Heat-bath dynamics of sequences of 5 letters with forbidden neighbours

Each site of an infinite chain holds one of a, b, c, d, e. There may be no string ae, be, cc, dd, ea, eb or ee. All allowed configurations have equal weight. At rate 1 each site is redrawn given all the others. Bound the generator's gap Δ in equilibrium.

All bounds are rounded outwards (lower ones down, upper ones up). The percentage width comes from the printed bounds, as does the percentage after “at least”, which is rounded down.

Minus the generator is H = Σhᵢ, with projectors hᵢ = 1 − (conditional average over site i). In each context, with a dot for that site, the odds of a:b:c:d:e are
1:1:1:1:0 in a·a a·b b·a b·b
1:1:0:1:0 in a·c b·c c·a c·b
1:1:1:0:0 in a·d b·d d·a d·b
0:0:1:1:0 in a·e b·e e·a e·b e·e
1:1:0:1:1 in c·c
1:1:0:0:1 in c·d d·c
1:1:1:0:1 in d·d
Elsewhere its value is forced.
The moves connect all fillings of 3 or more sites, so only constants are invariant.

Path coupling gives Δ ≥ κ if a one-site difference between two copies always heals faster, by κ, than it spreads. The same update rule extends to forbidden configurations, so the copies may pass through those. The difference heals at rate 1, and spreads at the total variation by which it shifts a neighbour's law. When the site beyond is a, b, c, d, e, that is:
difference | either side | worst total
a/b | 0, 0, 0, 0, 0 | 0
a/c | 1/4, 1/4, 1/4, 1/3, 1/2 | 1
a/d | 1/4, 1/4, 1/3, 1/4, 1/2 | 1
a/e | 1/2, 1/2, 2/3, 2/3, 0 | 4/3
b/c | 1/4, 1/4, 1/4, 1/3, 1/2 | 1
b/d | 1/4, 1/4, 1/3, 1/4, 1/2 | 1
b/e | 1/2, 1/2, 2/3, 2/3, 0 | 4/3
c/d | 1/3, 1/3, 1/4, 1/4, 1 | 2
c/e | 2/3, 2/3, 3/4, 1, 1/2 | 2
d/e | 2/3, 2/3, 1, 3/4, 1/2 | 2
So κ = 1 − 2 = −1, which fails.

H² is H plus anticommutators, and only nearby ones can be negative. They obey {hᵢ,hⱼ} ≥ −c(hᵢ + hⱼ), with c the largest canonical correlation below 1 between the two sites, given the rest. The leading cases, one for each nonzero value:
context | joint weights | c²
a··a | [[1,1,1,1,0], [1,1,1,1,0], [1,1,0,1,0], [1,1,1,0,0], [0,0,0,0,0]] | (36x − 1)(9x − 1) = 0, x = 1/9
a··c | [[1,1,0,1,0], [1,1,0,1,0], [1,1,0,1,1], [1,1,0,0,1], [0,0,0,0,0]] | 216x² − 48x + 1 = 0, x = (4 + √10)/36
a··e | [[0,0,1,1,0], [0,0,1,1,0], [0,0,0,1,0], [0,0,1,0,0], [0,0,0,0,0]] | 1/3
c··c | [[1,1,0,1,0], [1,1,0,1,0], [0,0,0,0,0], [1,1,0,0,1], [0,0,0,1,0]] | (9x − 1)(9x − 4) = 0, x = 4/9
c··d | [[1,1,1,0,0], [1,1,1,0,0], [0,0,0,0,0], [1,1,1,0,1], [0,0,1,0,0]] | 144x² − 49x + 4 = 0, x = (49 + √97)/288
c··e | [[0,0,1,1,0], [0,0,1,1,0], [0,0,0,0,0], [0,0,1,0,0], [0,0,1,1,0]] | 1/8
So c ≤ 2/3: H² ≥ (1 − 2c)H has coefficient −1/3 and fails.

The transfer matrix on a, b, c, d, e is [[1,1,1,1,0], [1,1,1,1,0], [1,1,0,1,1], [1,1,1,0,1], [0,0,1,1,0]]. From (x + 1)x(x³ − 3x² − 4x + 4) = 0 its top eigenvalue is 3.778, with eigenvector (1, 1, 0.8892, 0.8892, 0.4707). Unrounded, these give P(a) = 0.263, P(b) = 0.263, P(c) = 0.208, P(d) = 0.208, P(e) = 0.058.

Upper bounds. A test function Σₓe^(ikx)uₓ gives Δ ≤ f/S, its Dirichlet form over its variance, per site. Below, [w] is 1 where the string w occurs and 0 elsewhere. For u = [c] at k = π, f sums probability × rate × |change|² over one direction of each move that contributes: a(c→a)a 0.018418 × 1/4 × 1; a(c→a)b 0.018418 × 1/4 × 1; a(c→a)d 0.016378 × 1/3 × 1; a(c→b)a 0.018418 × 1/4 × 1; a(c→b)b 0.018418 × 1/4 × 1; a(c→b)d 0.016378 × 1/3 × 1; a(d→c)a 0.018418 × 1/4 × 1; a(d→c)b 0.018418 × 1/4 × 1; a(d→c)e 0.0086691 × 1/2 × 1; b(c→a)a 0.018418 × 1/4 × 1; b(c→a)b 0.018418 × 1/4 × 1; b(c→a)d 0.016378 × 1/3 × 1; b(c→b)a 0.018418 × 1/4 × 1; b(c→b)b 0.018418 × 1/4 × 1; b(c→b)d 0.016378 × 1/3 × 1; b(d→c)a 0.018418 × 1/4 × 1; b(d→c)b 0.018418 × 1/4 × 1; b(d→c)e 0.0086691 × 1/2 × 1; d(c→a)a 0.016378 × 1/3 × 1; d(c→a)b 0.016378 × 1/3 × 1; d(c→a)d 0.014564 × 1/4 × 1; d(c→b)a 0.016378 × 1/3 × 1; d(c→b)b 0.016378 × 1/3 × 1; d(c→b)d 0.014564 × 1/4 × 1; d(e→c)d 0.014564 × 1/4 × 1; e(d→c)a 0.0086691 × 1/2 × 1; e(d→c)b 0.0086691 × 1/2 × 1; e(d→c)e 0.0040804 × 1/2 × 1. S is the Fourier sum of the covariances at all distances, and both come from unrounded values. The best few distinct bounds from each length of string, with k the best multiple of π/2 or π/3 for each u:
u | mean | covariance at distance 0, 1, … | k | S | f | Δ ≤
[c] | 0.208 | 0.165, −0.0432, 0.0150 | π | 0.29571 | 0.12923 | 0.438
[e] | 0.0583 | 0.0549, −0.00339, 0.00477 | π | 0.07559 | 0.04126 | 0.546
[c] − [d] | 0 | 0.416, −0.110, 0.0291 | π | 0.715 | 0.334 | 0.468
[c] − [e] | 0.150 | 0.244, −0.0807, 0.0286 | π | 0.495 | 0.178 | 0.360
[cd] | 0.0550 | 0.0520, −0.00303, 0.000826 | π | 0.0594 | 0.0655 | 1.11
[ce] | 0.0291 | 0.0283, −0.000848, 0.00119 | π | 0.03346 | 0.03134 | 0.937
Optimizing u on 2, 3, 4 sites (13, 50, 188 parameters, 0.2 s) gives Δ ≤ 0.295, 0.284, 0.283 at k = π.

Lower bounds. Let εₘ be the least nonzero level of m consecutive terms with the worst fixed boundary. Terms more than 1 apart commute, so their products are ≥ 0, and ‖h‖ ≤ 1. Squaring the block and adding its translates, as Knabe did, then gives Δ ≥ (mεₘ − 1)/(m − 1), which no length below makes positive. Gosset and Mozgunov's weights j(m + 1 − j) on the terms give (25/21)(ε₄ − 1/5) at m = 4. A semidefinite program also finds a γ for which H² − γH splits into positive m-term pieces and positive distant products, so Δ ≥ γ.
m | largest matrix | εₘ ≥ | that boundary | Gosset–Mozgunov | unknowns in the program | γ | seconds
2 | 14 | 1/3 | c…c | none | 71 | fails (≈ −0.0098) | 0.08
3 | 54 | 0.2697 | c…e | none | 1332 | 0.266 | 2
4 | 202 | 0.2421 | e…e | 0.0501 | – | not run | 0.3

So 0.266 ≤ Δ ≤ 0.283, a width of 6.0% of the upper bound. The level ε₄ ≤ 0.2422, with 12, 38, 38, 12% of its energy on successive terms, lies at least 8.9% below Δ: the ends put it inside the bulk gap.